29 + 12 unequal charges on the sphere S⁵ with the logarithmic repulsion −ln r

41 classical particles lie on the unit sphere in ℝ⁶: 29 of kind A with charge q = 1 and 12 of kind B with charge q = 3. A pair at chord distance r has the energy qq′ times −ln r. Enclose the lowest total energy E₀.

Bounds are rounded outwards (lower ones down, upper ones up). Unless stated otherwise, gaps come from the printed bounds, and shares of the gap are rounded so that they add up.

With t = x·y = 1 − r²/2, two unit charges have f(t) = −½ ln(2 − 2t). The zonal polynomials of S⁵ are P₁ = t, P₂ = (6t² − 1)/5, P₃ = (8t³ − 3t)/5, P₄ = (80t⁴ − 48t² + 3)/35, … By the addition theorem, Σ_ij z_i z_j P_k(t_ij) ≥ 0 for any weights z.

First take z = q. Then any h = Σ c_k P_k ≤ f with c₁, c₂, … ≥ 0 gives E₀ ≥ [4225c₀ − 137h(1)]/2, as Σq = 65 and Σq² = 137. That is the Delsarte–Yudin problem for M = 4225/137 ≈ 30.839 equal particles. If their low multipoles vanished, a particle's partners would have Σ t^j = M⟨t^j⟩ − 1, with the uniform average ⟨t^j⟩, that is −1, 4.1399, −1, 0.9275, −1, … The best h of degree m touches f at the nodes t of their Gauss or Radau rule, with weights w, and proves 68.5 Σ w f. The table uses the unrounded t and w.
m | t (w) | f(t) | lower bound
1 | −0.034 (29.84) | −0.3631 | −742.1
2 | −1 (3.83), 0.109 (26.01) | −0.6931, −0.2889 | −696.7
3 | −0.483 (12.1), 0.273 (17.74) | −0.5435, −0.1872 | −678.02
4 | −1 (0.36), −0.435 (12.6), 0.287 (16.88) | −0.6931, −0.5273, −0.1773 | −677.28

A single h touches f at the same t for all pairs, whatever their charges. Instead give pairs of the kinds a and b their own h_ab = c_ab + Σ G_k[a, b] P_k ≤ f. If the matrices G_k are positive semidefinite, each multipole term T_k = ½ Σ_ij q_i q_j G_k[a_i, a_j] P_k(t_ij) is nonnegative, and E is a constant plus Σ_pairs qq′(f − h_ab) + Σ T_k. A certificate of degree 4, checked in interval arithmetic, is
h_AA = −0.29727 + 0.5804 P₁ + 0.2784 P₂ + 0.1477 P₃ + 0.0536 P₄
h_AB = −0.29984 + 0.5647 P₁ + 0.2487 P₂ + 0.106 P₃ + 0.023 P₄
h_BB = −0.30342 + 0.5495 P₁ + 0.2222 P₂ + 0.0761 P₃ + 0.0099 P₄
The G_k pass an exact positivity test, with determinants 4.4×10⁻⁵, 8.8×10⁻⁶, 4.0×10⁻⁶, 1.6×10⁻⁶. The constant is qq′c_ab for each pair, less ½q² Σ_k G_k[a, a] for each particle:
E₀ ≥ 406 × (−0.29727) + 1044 × (−0.29984) + 594 × (−0.30342) − 14.5 × 1.0601 − 54 × 0.8577 = −675.64331.

Semidefinite programs give the best certificates. The middle columns are the dual optimum's nearest shell with at least 0.05 partners, as t (partners), and are uncertified.
degree | A around A | A around B | B around B | lower bound | seconds
1 | 0.002 (28) | −0.03 (29) | −0.063 (11) | −741.9 | 0.08
2 | 0.169 (24.88) | 0.114 (24.48) | 0.056 (10.03) | −696.3 | 0.1
4 | 0.472 (11.49) | 0.287 (16.62) | 0.151 (7.88) | −675.615 | 0.2
5 | 0.467 (13.76) | 0.305 (12.08) | 0.163 (9.35) | −675.306 | 0.3
9 | 0.468 (13.83) | 0.302 (11.99) | 0.167 (9.32) | −675.284 | 0.4
16 | 0.468 (13.84) | 0.302 (11.99) | 0.167 (9.32) | −675.284 | 0.7

The best of 800 numerical descents has its nearest pairs in these ranges (up to four in a row).
pairs | t (partners) | energy of all such pairs
A around A | 0.63 to 0.4 (9.59), 0.32 to 0.29 (0.69), 0.22 to 0.14 (1.52), 0.05 to −0.37 (11.31) | −116.491
A around B | 0.42 to 0.23 (14.58), −0.17 to −0.56 (13.58), −0.63 (0.33), −0.74 (0.33) | −351.844
B around B | 0.21 to 0.14 (7), 0.06 to 0.02 (0.83), −0.3 (0.67), −0.64 to −0.66 (2.5) | −206.354
So −675.284 ≤ E₀ ≤ −674.689. Relative to the correlation energy (the 78.52 saved over random positions), the gap is 3.3% with a single h of degree 4, and with matrices 86% at degree 1, 28% at 2, 1.2% at 4, 0.79% at 5, 0.76% at 9 and 0.76% at 16.

From unrounded values, the last gap comes from T₅ (23%), f − h on AB pairs (16%), f − h on AA pairs (14%), T₄ (14%) and other terms, each no larger (33% in all). In the degree-16 certificate, the top eigenvectors of G₁, G₂, …, times the charges, weight a B 2.91, 2.61, 2.01, 1.04, −0.23 times as much as an A, against the charge ratio 3.